A sum of squares for spinless fermions on the complete bipartite graph of 2 + 3 sites

The c are fermion operators, and n = c†c. There are N particles. Enclose the lowest eigenvalue E₀ of
  (a) H = −n₁n₃ − n₁n₄ − n₁n₅ − n₂n₃ − n₂n₄ − n₂n₅ − (c†₁c₃ + c†₁c₄ + c†₁c₅ + c†₂c₃ + c†₂c₄ + c†₂c₅ + h.c.); N = 3
  (b) H = −n₁n₃ − n₁n₄ − n₁n₅ − n₂n₃ − n₂n₄ − n₂n₅ − (2c†₁c₃ + 2c†₁c₄ + 2c†₁c₅ + 2c†₂c₃ + 2c†₂c₄ + 2c†₂c₅ + h.c.); N = 3

Bounds are rounded outwards (lower ones down, upper ones up). Unless stated otherwise, percentages come from the rounded numbers as printed.

(a) The aim is to write the energy as a constant plus squares A†A, whose means cannot be negative. H is unchanged by complex conjugation and the site permutations (3 4 5), (1 2) and (3 4). Average the ground state over the group that these generate, and write ≃ between operators that then have equal means. Then H ≃ −12c†₁c₃ − 6n₁n₃. Take
  A₁ = 2c₁ + 2c₂ − 2c₃ − 2c₄ − c₅
    A₁†A₁ = 4n₁ + 4n₂ + 4n₃ + 4n₄ + n₅ + (4c†₁c₂ − 4c†₁c₃ − 4c†₁c₄ − 2c†₁c₅ − 4c†₂c₃ − 4c†₂c₄ − 2c†₂c₅ + 4c†₃c₄ + 2c†₃c₅ + 2c†₄c₅ + h.c.) ≃ 8n₁ + 9n₃ + 8c†₁c₂ − 40c†₁c₃ + 16c†₃c₄
  A₂ = 5n₁c†₅ + 6n₅c†₁
    A₂†A₂ = 25n₁ + 36n₅ − 61n₁n₅ − (30c†₁c₅ + h.c.) ≃ 25n₁ + 36n₃ − 60c†₁c₃ − 61n₁n₃
  A₃ = 2c†₁ + 3c†₂ + 2c†₃ + 2c†₄ + 2c†₅
    A₃†A₃ = 25 − 4n₁ − 9n₂ − 4n₃ − 4n₄ − 4n₅ − (6c†₁c₂ + 4c†₁c₃ + 4c†₁c₄ + 4c†₁c₅ + 6c†₂c₃ + 6c†₂c₄ + 6c†₂c₅ + 4c†₃c₄ + 4c†₃c₅ + 4c†₄c₅ + h.c.) ≃ 25 − 13n₁ − 12n₃ − 12c†₁c₂ − 60c†₁c₃ − 24c†₃c₄
  (Σn − 3) ≃ −3 + 2n₁ + 3n₃, whose mean is 0
Let W = 3A₁†A₁ + 4A₂†A₂ + 2A₃†A₃ − 49(Σn − 3), and compare it with the energy term by term:
operator | coefficient in W | in 40H
c†₁c₃ | 3·(−40) + 4·(−60) + 2·(−60) = −480 | −480
n₁n₃ | 4·(−61) = −244 | −240
n₁ | 3·8 + 4·25 + 2·(−13) − 49·2 = 0 | 0
c†₁c₂ | 3·8 + 2·(−12) = 0 | 0
n₃ | 3·9 + 4·36 + 2·(−12) − 49·3 = 0 | 0
c†₃c₄ | 3·16 + 2·(−24) = 0 | 0
1 | 2·25 − 49·(−3) = 197 | 0
So 40H ≃ W − 197 + 4n₁n₃. As ⟨W⟩ ≥ 0 and products of n's have means in [0, 1] and the other terms in [−½, ½], E₀ ≥ −4.925.

For an upper bound, take the state (unnormalized; a ket lists its sites' occupations, and its own creation operators stand in the order of those sites):
  4|11100⟩ − 3|11010⟩ − |11001⟩ − 3|10110⟩ − 2|10101⟩ + |10011⟩ + 3|01110⟩ + 2|01101⟩ − |01011⟩ on sites 1, 2, 3, 4 and 5, with ⟨c†₁c₃⟩ = ⟨c†₁c₄⟩ = ⟨c†₁c₅⟩ = ⟨c†₂c₃⟩ = ⟨c†₂c₄⟩ = ⟨c†₂c₅⟩ = 11/54, ⟨n₁n₃⟩ = ⟨n₂n₃⟩ = 29/54, ⟨n₁n₄⟩ = ⟨n₂n₄⟩ = 19/54, ⟨n₁n₅⟩ = ⟨n₂n₅⟩ = 1/9
This gives −12·(11/54) = −22/9 from the hopping and −2·(29/54) − 2·(19/54) − 2·(1/9) = −2 from the interaction. So ⟨H⟩ = −40/9 ≤ −4.4444.

Hence −4.925 ≤ E₀ ≤ −4.4444, a gap of 20% of the energy that the trial state gains by hopping (2.444). Numerically (uncertified) E₀ ≈ −4.4495, so the lower bound has 99% of the slack. Of the unrounded lower bound's slack in the ground state, in shares rounded to add up, the squares in turn hold 5%, 88%, under 1%, and the leftover terms 7%.

(b) Average as before. Then H ≃ −24c†₁c₃ − 6n₁n₃. Take
  A₁ = 8c₁ + 3c₂ − 5c₃ − 4c₄ − 5c₅ + 2n₄c₂ − 4n₅c₁
    A₁†A₁ = 64n₁ + 9n₂ + 25n₃ + 16n₄ + 25n₅ − 48n₁n₅ + 16n₂n₄ + (24c†₁c₂ − 40c†₁c₃ − 32c†₁c₄ − 40c†₁c₅ − 15c†₂c₃ − 12c†₂c₄ − 15c†₂c₅ + 20c†₃c₄ + 25c†₃c₅ + 20c†₄c₅ + 16n₄c†₁c₂ − 10n₄c†₂c₃ − 10n₄c†₂c₅ − 12n₅c†₁c₂ + 20n₅c†₁c₃ + 16n₅c†₁c₄ − 8n₄n₅c†₁c₂ + h.c.) ≃ 73n₁ + 66n₃ + 48c†₁c₂ − 308c†₁c₃ + 130c†₃c₄ − 32n₁n₃ + 8n₃c†₁c₂ + 32n₃c†₁c₄ − 16n₃n₄c†₁c₂
  A₂ = 3c†₁ + 4c†₂ + 3c†₃ + 4c†₄ + 3c†₅ − n₂c†₃ + 3n₂c†₄ − n₂c†₅ − n₃c†₁ − n₄c†₁ + 5n₄c†₂
    A₂†A₂ = 59 − 9n₁ + 7n₂ − 14n₃ + 44n₄ − 9n₅ + 5n₁n₃ + 5n₁n₄ + 5n₂n₃ − 98n₂n₄ + 5n₂n₅ + 2n₃n₄ − 2n₁n₃n₄ − (12c†₁c₂ + 6c†₁c₃ + 8c†₁c₄ + 9c†₁c₅ + 8c†₂c₃ + 63c†₂c₄ + 8c†₂c₅ + 12c†₃c₄ + 9c†₃c₅ + 12c†₄c₅ − 2n₂c†₁c₃ + 6n₂c†₁c₄ − 3n₂c†₁c₅ + 2n₂c†₃c₄ − 5n₂c†₃c₅ + 2n₂c†₄c₅ − 4n₃c†₁c₂ − 4n₃c†₁c₄ − 3n₃c†₁c₅ + 6n₄c†₁c₂ − 3n₄c†₁c₃ − 3n₄c†₁c₅ + 10n₄c†₂c₃ + 10n₄c†₂c₅ − 3n₂n₃c†₁c₄ + n₂n₃c†₁c₅ + n₂n₄c†₁c₃ + n₂n₄c†₁c₅ − 5n₃n₄c†₁c₂ + h.c.) ≃ 59 − 2n₁ + 21n₃ − 24c†₁c₂ − 204c†₁c₃ − 66c†₃c₄ − 78n₁n₃ + 2n₃n₄ − 2n₁c†₂c₃ + 2n₁c†₃c₄ − 4n₃c†₁c₂ − 14n₃c†₁c₄ − 2n₁n₃n₄ + 10n₃n₄c†₁c₂
  (Σn − 3) ≃ −3 + 2n₁ + 3n₃, whose mean is 0
Let W = A₁†A₁ + 2A₂†A₂ − 36(Σn − 3):
operator | in W | in 30H
c†₁c₃ | −308 + 2·(−204) = −716 | −720
n₁n₃ | −32 + 2·(−78) = −188 | −180
n₁ | 73 + 2·(−2) − 36·2 = −3 | 0
c†₁c₂ | 48 + 2·(−24) = 0 | 0
n₃c†₁c₂ | 8 + 2·(−4) = 0 | 0
n₃ | 66 + 2·21 − 36·3 = 0 | 0
c†₃c₄ | 130 + 2·(−66) = −2 | 0
n₃c†₁c₄ | 32 + 2·(−14) = 4 | 0
n₃n₄c†₁c₂ | −16 + 2·10 = 4 | 0
n₁c†₂c₃ | 2·(−2) = −4 | 0
n₁c†₃c₄ | 2·2 = 4 | 0
n₃n₄ | 2·2 = 4 | 0
n₁n₃n₄ | 2·(−2) = −4 | 0
1 | 2·59 − 36·(−3) = 226 | 0
So 30H ≃ W − 226 + 3n₁ − 4c†₁c₃ + 2c†₃c₄ + 8n₁n₃ − 4n₃n₄ + 4n₁c†₂c₃ − 4n₁c†₃c₄ − 4n₃c†₁c₄ + 4n₁n₃n₄ − 4n₃n₄c†₁c₂. Thus E₀ ≥ (−226 − 2 − 1 − 4 − 2 − 2 − 2 − 2)/30 = −241/30 ≥ −8.0334.

For an upper bound, take the state:
  4|11100⟩ − 3|11010⟩ − |11001⟩ − 3|10110⟩ − 2|10101⟩ + |10011⟩ + 3|01110⟩ + 2|01101⟩ − |01011⟩ on sites 1, 2, 3, 4 and 5, with ⟨c†₁c₃⟩ = ⟨c†₁c₄⟩ = ⟨c†₁c₅⟩ = ⟨c†₂c₃⟩ = ⟨c†₂c₄⟩ = ⟨c†₂c₅⟩ = 11/54, ⟨n₁n₃⟩ = ⟨n₂n₃⟩ = 29/54, ⟨n₁n₄⟩ = ⟨n₂n₄⟩ = 19/54, ⟨n₁n₅⟩ = ⟨n₂n₅⟩ = 1/9
This gives −24·(11/54) = −44/9 from the hopping and −2·(29/54) − 2·(19/54) − 2·(1/9) = −2 from the interaction. So ⟨H⟩ = −62/9 ≤ −6.8888.

Hence −8.0334 ≤ E₀ ≤ −6.8888, a gap of 23% of the energy that the trial state gains by hopping (4.889). Numerically E₀ ≈ −6.8990, so the lower bound has over 99% of the slack. The squares hold 16%, 26%, and the leftover terms 58%.